Temple and Schur bounds for Ni₂Cu₂Cr as a fan of 3 triangles

Sites 1, 4 are Ni²⁺ (s = 1); sites 2, 3 are Cu²⁺ (s = 1/2); site 5 is Cr³⁺ (s = 3/2). H = Σ J Sᵢ·Sⱼ over 7 bonds (model values, cm⁻¹):
J = 44 on 3–4
J = 40 on 1–2
J = 12 on 1–5, 4–5
J = 10 on 2–5, 3–5
J = −10 on 2–3
Bound E(S), the lowest energy of total spin S, and find the ground state's spin.

Bounds are rounded outwards (lower ones down, upper ones up), and the squared elements w and the terms of Schur's sum are rounded up. Errors and differences come from the printed numbers.

With S(…) summing spins, H is H₀ = 40 S₁·S₂ + 44 S₃·S₄ + 12 S(1,2,3,4)·S₅ plus V = −10 S₂·S₃ − 2 S₂·S₅ − 2 S₃·S₅. If S(1,2), S(3,4) and S(1,2,3,4) have spins a, b and c, H₀ has Kambe's levels ε = 20 a(a+1) + 22 b(b+1) − 6 c(c+1) + 6 S(S+1) − 138. Piece by piece,
  −10 S₂·S₃ ≥ −10×(1/2)×(1/2) = −2.5
  −2 S₂·S₅ ≥ −2×(1/2)×(3/2) = −1.5
  −2 S₃·S₅ ≥ −2×(1/2)×(3/2) = −1.5
So V ≥ −2.5 − 1.5 − 1.5 = −5.5.

By Weyl, a sector's nth level is at least its nth ε − 5.5; ρ is this bound for n = 2. Its first Kambe state has ⟨H⟩ = η ≥ E, where each bond of V adds J × projection factors × the dot product of the groups it joins. V's squared elements w to other states follow from 6j symbols, and only nonzero ones are listed. Temple gives E ≥ η − Σw/(ρ − η) if η < ρ. The Schur complement gives E ≥ L if L < ρ and Σ w/(ε − 5.5 − L) ≤ η − L.

S = 1/2, 7 multiplets: (a, b, c) = (1/2, 1/2, 1) at ε = −114, (3/2, 1/2, 2) at −78, (1/2, 3/2, 2) at −72, (3/2, 1/2, 1) at −54, …
  η = −114 − 10×(−1/3)×(−1/3)×(1/4) − 2×(−1/6)×(−5/2) − 2×(−1/6)×(−5/2) = −2087/18, between −115.9445 and −115.9444, and ρ = −83.5.
  To (3/2, 1/2, 2) at −78: w = 2²×5/24 < 0.8334
  To (1/2, 3/2, 2) at −72: w = 2²×5/24 < 0.8334
  To (3/2, 1/2, 1) at −54: w = (−4×10 − 15×2)²×1/648 < 7.562
  To (1/2, 3/2, 1) at −48: w = (−4×10 − 15×2)²×1/648 < 7.562
  To (3/2, 3/2, 1) at 12: w = 10²×10/81 < 12.35
  Temple: E ≥ −115.9445 − 29.1408/32.4444 ≥ −116.843.
  Schur: L = −116.346 works, as 0.8334/32.846 + 0.8334/38.846 + 7.562/56.846 + 7.562/62.846 + 12.35/122.846 ≤ 0.0254 + 0.0215 + 0.1331 + 0.1204 + 0.1006 = 0.401 ≤ 0.4015.

S = 3/2, 10 multiplets: (a, b, c) = (1/2, 1/2, 1) at ε = −96, (1/2, 1/2, 0) at −84, (3/2, 1/2, 2) at −60, (1/2, 3/2, 2) at −54, …
  η = −96 − 10×(−1/3)×(−1/3)×(1/4) − 2×(−1/6)×(−1) − 2×(−1/6)×(−1) = −1745/18, between −96.9445 and −96.9444, and ρ = −89.5.
  To (3/2, 1/2, 2) at −60: w = 2²×2/3 < 2.667
  To (1/2, 3/2, 2) at −54: w = 2²×2/3 < 2.667
  To (3/2, 1/2, 1) at −36: w = (−2×10 − 3×2)²×1/162 < 4.173
  To (1/2, 3/2, 1) at −30: w = (−2×10 − 3×2)²×1/162 < 4.173
  To (3/2, 3/2, 1) at 30: w = 10²×10/81 < 12.35
  Temple: E ≥ −96.9445 − 26.03/7.4444 ≥ −100.442.
  Schur: L = −97.343 works, as 2.667/31.843 + 2.667/37.843 + 4.173/55.843 + 4.173/61.843 + 12.35/121.843 ≤ 0.0838 + 0.0705 + 0.0748 + 0.0675 + 0.1014 = 0.398 ≤ 0.3985.

Diagonalization certifies −116.3038 ≤ E(1/2) ≤ −116.3037. Errors from that upper end, relative to η − E ≈ −115.9444 + 116.3037 = 0.3593, with Schur and Ritz keeping the lowest Kambe states exactly:
  Weyl: ≥ −119.5 (890%)
  Temple: ≥ −116.843 (150%)
  1 state: ≥ −116.346 (12%), ≤ −115.9444 (100%)
  2 states: ≥ −116.347 (12%), ≤ −115.965 (94%)
  3 states: ≥ −116.344 (11%), ≤ −115.986 (88%)
  5 states: ≥ −116.3113 (2.1%), ≤ −116.213 (25%)
  6 states: ≥ −116.3113 (2.1%), ≤ −116.213 (25%)
Schur's bound holds at every size, but need not rise with it.
Second-order perturbation theory, −115.9444 − 0.8334/36 − 0.8334/42 − 7.562/60 − 7.562/66 − 12.35/126 ≈ −116.326, is too low by 6.2% of η − E.

For other spins Weyl gives E(5/2) ≥ −71.5 from (1/2, 1/2, 1), E(7/2) ≥ 6.5 from (3/2, 1/2, 2), E(9/2) ≥ 90.5 from (3/2, 3/2, 3). So S = 1/2 is lowest, by between −97.343 + 116.3037 = 18.9607 and −96.9444 + 116.3038 = 19.3594 cm⁻¹.